Raising a lower bound one three-body moment at a time: one C–C σ bond and one C–N π bond of 1-azabutadiene

1-azabutadiene (C₃H₅N, SMILES C=CC=N, with its heavy atoms numbered from the left). Bond lengths in Å: C2–C3 1.46; C3–N 1.26. We keep 4 electrons in 4 atom-centred combinations of RHF/cc-pVDZ orbitals, and freeze the other 26. They are 1 = sp(C2→C3), 2 = sp(C3→C2), 3 = p(C3), 4 = p(N).

Let a_p and b_p remove an up and a down electron from orbital p, and E_pq = a_p†a_q + b_p†b_q. Then H = Σ h_pq E_pq + ½ Σ (pq|rs) (E_pq E_rs − δ_qr E_ps) is defined by these rounded integrals, with h_pq = h_qp and (pq|rs) = (qp|rs) = (rs|pq). Any others are set to zero. That can drop small repulsion integrals, apart from their mean field, which we add to h. With that and the rounding, this H is only a model of the active space. Energies are in millihartree.
h11 = −1580, h22 = −1836, h33 = −1640, h44 = −1403, h12 = −542, h34 = −147
(11|11) = 823, (11|22) = 526, (11|33) = 385, (11|44) = 251, (22|22) = 834, (22|33) = 612, (22|44) = 339, (33|33) = 608, (33|44) = 357, (44|44) = 698
(12|12) = 16, (13|13) = 2, (14|14) = 2, (23|23) = 66, (24|24) = 2, (34|34) = 7
(11|12) = 20, (11|34) = −11, (22|12) = 22, (22|34) = −20, (33|34) = −11, (44|12) = −6, (44|34) = −13
(13|23) = 3, (14|23) = 3, (23|24) = −6

E₀ is the lowest energy of this finite-basis H for N↑ = 2 up and N↓ = 2 down electrons. Write u_p = a_p†a_p and d_p = b_p†b_p for the occupations. ⟨H⟩ is linear in the moments, the expectation values of normal-ordered products, which make up the reduced density matrices (RDMs). As H is real, we can take the state to be real, so that a product and its adjoint have the same moment. We also average every state over exchanging up and down, so that ⟨d1⟩ = ⟨u1⟩ and so on. Minimizing ⟨H⟩ over all values of the moments that meet a chosen set of necessary conditions is a semidefinite program, and gives a lower bound (the variational 2-RDM method, or bootstrap).

The N-representability conditions that we impose are:
- Sum rules: ⟨(N↑ − 2)X⟩ = ⟨(N↓ − 2)X⟩ = 0, where X is 1, a_p†a_q or b_p†b_q.
- Products of occupations have the moments of some probability distribution over determinants. Any other moment has the box bounds ±0.5.
- The square O†O has ⟨O†O⟩ ≥ 0 for every real combination O of the operators in a chosen basis, so that their moment matrix ⟨A†B⟩ is positive semidefinite. It has a block for each way of changing N↑ and N↓, up to exchanging them: a†a (with b†b and 1), a†b, aa, ba, a†a†, a†b†, a and a†. Complete blocks give the P (pair), Q (hole pair) and G (particle–hole) conditions.

This H is small enough to diagonalize, so we do that first. To make a trial state, we take the main kets of the exact lowest state, and optimize and round their amplitudes. This trial state, which we don't normalize, gives an upper bound. In its kets, pq creates the singlet pair a_p†b_q† + a_q†b_p†, and pp creates a_p†b_p†.
ψ = 50|12 34⟩ + 43|11 34⟩ + 42|22 34⟩ + 41|12 44⟩ + 37|22 44⟩ + 33|11 44⟩ + 28|12 33⟩ + 26|11 33⟩ + 22|22 33⟩ + 2|14 23⟩
Its energy is U ≈ −5183.716, and its correlation energy, counted from the determinant of its most occupied natural orbitals, is 39. The orbitals hold 1.00, 1.00, 0.88 and 1.12 electrons. By the gap we mean U minus the lower bound, and by a gain or loss a rise or fall of the lower bound.

Let T be a product that moves one or two electrons, and let Π project on a pattern of occupations of some spin orbitals that T leaves alone, its spectators. The Cauchy–Schwarz inequality gives |⟨ΠT⟩| ≤ √(⟨ΠT†T⟩⟨ΠTT†⟩), which is the condition from a 2×2 moment matrix. For T = a1†a2, say, T†T = u2(1 − u1) and TT† = u1(1 − u2). So the right side has the probabilities of the determinants that ΠT acts on and leads to, and our distribution gives both. With one spectator for a T that moves two electrons, or two for a T that moves one, the left sides for all the patterns share a single new three-body moment z: the average of T times the spectators' occupations. Each confines z to an interval, and if the intervals don't meet, the minimizer is ruled out.

We start with these operators in the basis:
Complete blocks: a†a, a†b
The bound is then −5188.24.

At each step we add one three-body moment with its inequalities. A candidate's conflict is the highest lower end of its intervals minus the lowest upper end, which is never positive in a true state. We work it out for every new moment whose patterns can all occur. Where it is positive, we shortlist the moments with the largest conflicts, the best by a cheap score that uses ψ, and a few at random. We try each candidate by solving again, and keep the best. Those that we show or work through are picked afterwards: the winner, and a random sample of the others. Choices are made before rounding, and ties or very near ties are broken arbitrarily. Gains, losses and computed bounds follow from the rounded gaps, so a very small gain or loss shows as zero. Moments, matrix entries, weights and other diagnostics are each rounded from unrounded values, so they can disagree in the last digits, or show as zero when small. Numbers are computed in floating point unless they are called proved. Proved bounds are rounded outwards, and the windows between them come from the printed numbers, as do percentages. By the minimizer we mean the optimal moments, taken near their analytic centre if they aren't unique.

Step 1. The gap is 4.52. We try 14 candidates, and show 9.
The minimizer's likeliest determinants, leaving out mirror images, have these probabilities (and in ψ): u1u4d2d3 0.11 (0.10), u1u3d2d4 0.11 (0.091), u2u4d2d4 0.071 (0.054), u1u4d1d4 0.062 (0.043), u1u3d1d4 0.057 (0.073), u2u3d2d4 0.051 (0.069), u1u4d2d4 0.049 (0.066).
(a) Take T = a1†b2†b3a4 and z = ⟨u2T⟩. The minimizer has ⟨T⟩ = 0.035 (0.00 in ψ; coefficient 12 in ⟨H⟩, counting every term with this moment).
For u2 = 1, |z| ≤ √(0.11 × 0) = 0.000.
For u2 = 0, |⟨T⟩ − z| ≤ √(0 × 0.11) = 0.000, so 0.035 ≤ z ≤ 0.035.
The conflict is 0.035, and adding z gains 1.69.
(b) Take T = a2†b2†b3a3 and z = ⟨u1T⟩. The minimizer has ⟨T⟩ = −0.036 (0.00 in ψ; coefficient 132 in ⟨H⟩).
For u1 = 1, |z| ≤ √(0.035 × 0) = 0.000.
For u1 = 0, |⟨T⟩ − z| ≤ √(0 × 0.071) = 0.000, so −0.036 ≤ z ≤ −0.036.
The conflict is 0.036, and adding z gains 2.23.
Other candidates:
T | spectators | conflict | gain
a1†b1†b3a3 | u2 | 0.036 | 2.17
a1†b1†b3a3 | u4 | 0.036 | 2.17
a1†b1†b4a4 | u3 | 0.032 | 1.24
a1†b2†b3a4 | u3 | 0.035 | 1.69
a1†b2†b3a4 | d4 | 0.035 | 1.78
a2†b2†b4a4 | u1 | 0.029 | 0.99
a2†b3†b2a4 | d1 | 0.00060 | 0.00
We keep T = a2†b2†b3a3 with spectator u1.

Step 2. The gap is 2.287. We try 21 candidates, and show 9.
(a) Take T = a1†b2†b3a3 and z = ⟨d1T⟩. The minimizer has ⟨T⟩ = −0.021 (0.000 in ψ; coefficient 12 in ⟨H⟩).
For d1 = 1, |z| ≤ √(0.00020 × 0.0000077) = 0.000.
For d1 = 0, |⟨T⟩ − z| ≤ √(0.000026 × 0.000031) = 0.000, so −0.021 ≤ z ≤ −0.021.
The conflict is 0.021, and adding z gains 0.379.
(b) Take T = a1†b2†b4a4 and z = ⟨u3T⟩. The minimizer has ⟨T⟩ = −0.023 (0.000 in ψ; coefficient 0 in ⟨H⟩).
For u3 = 1, |z| ≤ √(0.000010 × 0) = 0.000.
For u3 = 0, |⟨T⟩ − z| ≤ √(0 × 0.0000077) = 0.000, so −0.023 ≤ z ≤ −0.023.
The conflict is 0.023, and adding z gains 0.260.
Other candidates:
T | spectators | conflict | gain
a1†a2 | d2, d4 | 0.0083 | 0.059
a3†a4 | u1, d4 | 0.020 | 0.005
a3†a4 | u2, d4 | 0.020 | 0.005
a1†b2†b4a4 | u2 | 0.023 | 0.260
a1†b2†b4a4 | d1 | 0.023 | 0.260
a1†b2†b4a4 | d3 | 0.023 | 0.260
a2†b2†b4a3 | u4 | 0.022 | 0.342
We keep T = a1†b2†b3a3 with spectator d1.

Step 3. The gap is 1.908. We try 14 candidates, and show 8.
The off-diagonal moments that lower the minimizer's energy most, relative to ψ, are ⟨a2†b3†b2a3⟩ = −0.016 (−0.008 in ψ; coefficient 132 in ⟨H⟩), ⟨a2†b2†b3a3⟩ = −0.007 (0.000 in ψ; coefficient 132 in ⟨H⟩), ⟨d2a1†a2⟩ = 0.2446 (0.2461 in ψ; coefficient 88 in ⟨H⟩) and ⟨a2†b2†b4a3⟩ = 0.004 (0.000 in ψ; coefficient −24 in ⟨H⟩).
(a) Take T = a3†a4 and z = ⟨d2d3T⟩. The minimizer has ⟨T⟩ = 0.463 (0.4638 in ψ; coefficient −588 in ⟨H⟩), ⟨d2T⟩ = 0.228 (0.2302 in ψ; coefficient −80 in ⟨H⟩) and ⟨d3T⟩ = 0.188 (0.1885 in ψ; coefficient −44 in ⟨H⟩).
For d2 = 1 and d3 = 1, |z| ≤ √(0.149 × 0.0723) = 0.104.
For d2 = 1 and d3 = 0, |⟨d2T⟩ − z| ≤ √(0.142 × 0.1330) = 0.137, so 0.091 ≤ z ≤ 0.365.
For d2 = 0 and d3 = 1, |⟨d3T⟩ − z| ≤ √(0.184 × 0.0340) = 0.079, so 0.109 ≤ z ≤ 0.267.
For d2 = 0 and d3 = 0, |⟨T⟩ − ⟨d2T⟩ − ⟨d3T⟩ + z| ≤ √(0.0859 × 0.200) = 0.131, so −0.178 ≤ z ≤ 0.084.
The conflict is 0.025, and adding z gains 0.034.
(b) Take T = a3†a4 and z = ⟨d2d4T⟩. The minimizer has ⟨T⟩ = 0.463 (0.4638 in ψ; coefficient −588 in ⟨H⟩), ⟨d2T⟩ = 0.228 (0.2302 in ψ; coefficient −80 in ⟨H⟩) and ⟨d4T⟩ = 0.275 (0.27534 in ψ; coefficient −52 in ⟨H⟩).
For d2 = 1 and d4 = 1, |z| ≤ √(0.142 × 0.1330) = 0.137.
For d2 = 1 and d4 = 0, |⟨d2T⟩ − z| ≤ √(0.149 × 0.0723) = 0.104, so 0.124 ≤ z ≤ 0.332.
For d2 = 0 and d4 = 1, |⟨d4T⟩ − z| ≤ √(0.0859 × 0.200) = 0.131, so 0.144 ≤ z ≤ 0.406.
For d2 = 0 and d4 = 0, |⟨T⟩ − ⟨d2T⟩ − ⟨d4T⟩ + z| ≤ √(0.184 × 0.0338) = 0.079, so −0.039 ≤ z ≤ 0.119.
The conflict is 0.025, and adding z gains 0.040.
Other candidates:
T | spectators | conflict | gain
a1†a2 | d2, d4 | 0.0086 | 0.035
a3†a4 | u1, d3 | 0.024 | 0.006
a3†a4 | u1, d4 | 0.024 | 0.006
a3†a4 | d1, d3 | 0.025 | 0.021
a3†a4 | d1, d4 | 0.025 | 0.034
a1†b3†b4a2 | u3 | 0.0026 | 0.003
We keep T = a3†a4 with spectators d2 and d4.

Step 4. The gap is 1.868. We try 17 candidates, and show 10.
The minimizer's likeliest determinants, leaving out mirror images, have these probabilities (and in ψ): u1u4d2d3 0.15 (0.10), u1u3d2d4 0.13 (0.091), u2u4d2d4 0.12 (0.054), u1u4d1d4 0.10 (0.043), u1u3d1d3 0.057 (0.027), u2u3d2d3 0.050 (0.019), u1u3d1d4 0.028 (0.073).
(a) Take T = a2†b3†b2a3 and z = ⟨u1T⟩. The minimizer has ⟨T⟩ = −0.0158 (−0.008 in ψ; coefficient 132 in ⟨H⟩).
For u1 = 1, |z| ≤ √(0.13 × 0) = 0.0000.
For u1 = 0, |⟨T⟩ − z| ≤ √(0 × 0.13) = 0.0000, so −0.0158 ≤ z ≤ −0.0158.
The conflict is 0.0158, and adding z gains 0.592.
(b) Take T = a2†b4†b2a4 and z = ⟨u1T⟩. The minimizer has ⟨T⟩ = 0.0157 (0.008 in ψ; coefficient 4 in ⟨H⟩).
For u1 = 1, |z| ≤ √(0.15 × 0) = 0.0000.
For u1 = 0, |⟨T⟩ − z| ≤ √(0.0000128 × 0.15) = 0.0014, so 0.0143 ≤ z ≤ 0.0171.
The conflict is 0.0143, and adding z gains 0.522.
Other candidates:
T | spectators | conflict | gain
a1†a2 | u3, d1 | 0.0066 | 0.034
a1†a2 | u3, d2 | 0.0066 | 0.034
a1†a2 | u4, d1 | 0.0066 | 0.034
a1†a2 | u4, d2 | 0.0066 | 0.034
a1†a2 | d1, d4 | 0.0069 | 0.037
a1†b1†b2a2 | u3 | 0.00027 | 0.050
a2†b3†b2a4 | d1 | 0.0018 | 0.050
a2†b4†b2a4 | u3 | 0.014 | 0.522
We keep T = a2†b3†b2a3 with spectator u1.

Step 5. The gap is 1.276. We try 14 candidates, and show 6.
Off the diagonal, the energy is lowered most by ⟨a2†b2†b3a3⟩ = −0.007 (0.000 in ψ; coefficient 132 in ⟨H⟩), ⟨a2†b3†b2a3⟩ = −0.013 (−0.008 in ψ; coefficient 132 in ⟨H⟩), ⟨a2†b2†b4a3⟩ = 0.009 (0.000 in ψ; coefficient −24 in ⟨H⟩) and ⟨d2a1†a2⟩ = 0.2444 (0.2461 in ψ; coefficient 88 in ⟨H⟩).
Take T = a1†a2 and z = ⟨d3d4T⟩. The minimizer has ⟨T⟩ = 0.49384 (0.49405 in ψ; coefficient −2168 in ⟨H⟩), ⟨d3T⟩ = 0.21659 (0.2169 in ψ; coefficient 0 in ⟨H⟩) and ⟨d4T⟩ = 0.27793 (0.2771 in ψ; coefficient −24 in ⟨H⟩).
For d3 = 1 and d4 = 1, |z| ≤ √(0.000013 × 0.00015) = 0.00004.
For d3 = 1 and d4 = 0, |⟨d3T⟩ − z| ≤ √(0.2078 × 0.2303) = 0.21876, so −0.00217 ≤ z ≤ 0.43535.
For d3 = 0 and d4 = 1, |⟨d4T⟩ − z| ≤ √(0.2877 × 0.2731) = 0.28030, so −0.00237 ≤ z ≤ 0.55823.
For d3 = 0 and d4 = 0, |⟨T⟩ − ⟨d3T⟩ − ⟨d4T⟩ + z| ≤ √(0.000089 × 0) = 0.00000, so 0.00068 ≤ z ≤ 0.00068.
The conflict is 0.00064, and adding z gains 0.043.
Other candidates:
T | spectators | conflict | gain
a1†a2 | d1, d4 | 0.0073 | 0.164
a1†a2 | d2, d3 | 0.0079 | 0.132
a2†b2†b4a3 | u4 | 0.0075 | 0.106
a2†b2†b4a3 | d3 | 0.0052 | 0.066
a1†b3†b1a4 | d2 | 0.0012 | 0.006
We keep T = a1†a2 with spectators d1 and d4.

Step 6. The gap is 1.112. We try 15 candidates, and show 8.
(a) Take T = a2†b2†b4a3 and z = ⟨u1T⟩. The minimizer has ⟨T⟩ = 0.0118 (0.000 in ψ; coefficient −24 in ⟨H⟩).
For u1 = 1, |z| ≤ √(0.043 × 0.00000048) = 0.0001.
For u1 = 0, |⟨T⟩ − z| ≤ √(0.000104 × 0.037) = 0.0020, so 0.0098 ≤ z ≤ 0.0138.
The conflict is 0.0097, and adding z gains 0.142.
(b) Take T = a2†b2†b4a3 and z = ⟨d3T⟩. The minimizer has ⟨T⟩ = 0.0118 (0.000 in ψ; coefficient −24 in ⟨H⟩).
For d3 = 1, |z| ≤ √(0.000199 × 0.037) = 0.0027.
For d3 = 0, |⟨T⟩ − z| ≤ √(0.043 × 0.000083) = 0.0019, so 0.0099 ≤ z ≤ 0.0137.
The conflict is 0.0072, and adding z gains 0.101.
Other candidates:
T | spectators | conflict | gain
a1†b1†b4a3 | d3 | 0.0067 | 0.072
a1†b1†b4a4 | u3 | 0.0027 | 0.002
a1†b2†b4a4 | u3 | 0.0091 | 0.032
a1†b2†b4a4 | d3 | 0.0091 | 0.032
a2†b2†b4a3 | u4 | 0.010 | 0.142
a2†b2†b4a4 | u1 | 0.0015 | 0.003
We keep T = a2†b2†b4a3 with spectator u1.

Step 7. The gap is 0.970. We try 13 candidates, and show 8.
Off the diagonal, the energy is lowered most by ⟨a2†b2†b3a3⟩ = −0.007 (0.000 in ψ; coefficient 132 in ⟨H⟩), ⟨a2†b3†b2a3⟩ = −0.012 (−0.008 in ψ; coefficient 132 in ⟨H⟩), ⟨d2a1†a2⟩ = 0.2448 (0.2461 in ψ; coefficient 88 in ⟨H⟩) and ⟨a2†b2†b4a3⟩ = 0.0032 (0.0000 in ψ; coefficient −24 in ⟨H⟩).
The minimizer's likeliest determinants, leaving out mirror images, have these probabilities (and in ψ): u1u4d2d3 0.13 (0.10), u1u3d2d4 0.12 (0.091), u2u4d2d4 0.087 (0.054), u1u4d1d4 0.076 (0.043), u1u3d1d3 0.057 (0.027), u2u3d2d3 0.050 (0.019), u1u3d1d4 0.042 (0.073).
(a) Take T = a1†b1†b3a3 and z = ⟨u2T⟩. The minimizer has ⟨T⟩ = −0.0108 (0.000 in ψ; coefficient 4 in ⟨H⟩).
For u2 = 1, |z| ≤ √(0.050 × 0.000056) = 0.0017.
For u2 = 0, |⟨T⟩ − z| ≤ √(0.000077 × 0.076) = 0.0024, so −0.0132 ≤ z ≤ −0.0084.
The conflict is 0.0067, and adding z gains 0.024.
(b) Take T = a1†b2†b4a4 and z = ⟨u2T⟩. The minimizer has ⟨T⟩ = −0.00200 (0.0000 in ψ; coefficient 0 in ⟨H⟩).
For u2 = 1, |z| ≤ √(0.0325 × 0.0000565) = 0.00136.
For u2 = 0, |⟨T⟩ − z| ≤ √(0.000077 × 0.000000000072) = 0.00000, so −0.00200 ≤ z ≤ −0.00200.
The conflict is 0.00064, and adding z gains 0.000.
Other candidates:
T | spectators | conflict | gain
a1†a3†a4a2 | d3 | 0.0015 | 0.015
a1†b1†b3a3 | u4 | 0.0067 | 0.024
a1†b1†b4a4 | u2 | 0.0028 | 0.003
a1†b1†b4a4 | u3 | 0.0028 | 0.003
a1†b2†b4a4 | d1 | 0.00064 | 0.000
a1†b2†b4a4 | d3 | 0.00064 | 0.000
We keep T = a1†b1†b3a3 with spectator u2.

Step 8. The gap is 0.946. We try 13 candidates, and show 10.
(a) Take T = a1†a2†a4a3 and z = ⟨d4T⟩. The minimizer has ⟨T⟩ = −0.00085 (0.0000 in ψ; coefficient −12 in ⟨H⟩).
For d4 = 1, |z| ≤ √(0.000084 × 0.00031) = 0.00016.
For d4 = 0, |⟨T⟩ − z| ≤ √(0.00041 × 0.000064) = 0.00016, so −0.00101 ≤ z ≤ −0.00069.
The conflict is 0.00053, and adding z gains 0.002.
(b) Take T = a1†b3†b4a2 and z = ⟨u4T⟩. The minimizer has ⟨T⟩ = 0.24243 (0.2398 in ψ; coefficient 0 in ⟨H⟩).
For u4 = 1, |z| ≤ √(0.1201 × 0.1733) = 0.14427.
For u4 = 0, |⟨T⟩ − z| ≤ √(0.1674 × 0.05703) = 0.09771, so 0.14472 ≤ z ≤ 0.34014.
The conflict is 0.00045, and adding z gains 0.001.
Other candidates:
T | spectators | conflict | gain
a1†a2†a4a3 | d2 | 0.00045 | 0.001
a1†a3†a4a2 | d3 | 0.0010 | 0.004
a1†a3†a4a2 | d4 | 0.0011 | 0.005
a1†b1†b4a4 | u2 | 0.0047 | 0.015
a1†b2†b4a4 | d1 | 0.00063 | 0.000
a1†b2†b4a4 | d3 | 0.00063 | 0.000
a2†b2†b4a4 | u1 | 0.0074 | 0.029
a2†b2†b4a4 | u3 | 0.0074 | 0.029
We keep T = a2†b2†b4a4 with spectator u1.

With 8 three-body moments, the bound is −5184.633 and the gap is 0.917. We stop here, because our limited search finds no candidate that gains much, though a wider one might. This is what each of the earlier moments is now worth:
T | spectators | gain when added | loss if removed now
a2†b2†b3a3 | u1 | 2.23 | 0.489
a1†b2†b3a3 | d1 | 0.379 | 0.110
a3†a4 | d2, d4 | 0.040 | 0.028
a2†b3†b2a3 | u1 | 0.592 | 0.851
a1†a2 | d1, d4 | 0.164 | 0.193
a2†b2†b4a3 | u1 | 0.142 | 0.156
a1†b1†b3a3 | u2 | 0.024 | 0.034
Adding all the 232 other such moments whose patterns can all occur would leave a gap of 0.906.
For comparison, complete P, Q and G conditions with our distribution over determinants but none of these inequalities would leave a gap of 1.737. Adding the T1 and T2 conditions as well, ⟨O†O + OO†⟩ ≥ 0 for every cubic O, would leave 0.342.

The sum-of-squares certificate for the conditions that we chose, rounded to rational numbers and verified in exact arithmetic, proves E₀ ≥ −5184.634.

With the trial state, we have proved −5184.634 ≤ E₀ ≤ −5183.715, a window of 0.919, or 2.4% of ψ's correlation energy. Our earlier diagonalization gave E₀ ≈ −5184.058, so the lower bound is off by 0.576 and the upper by 0.343.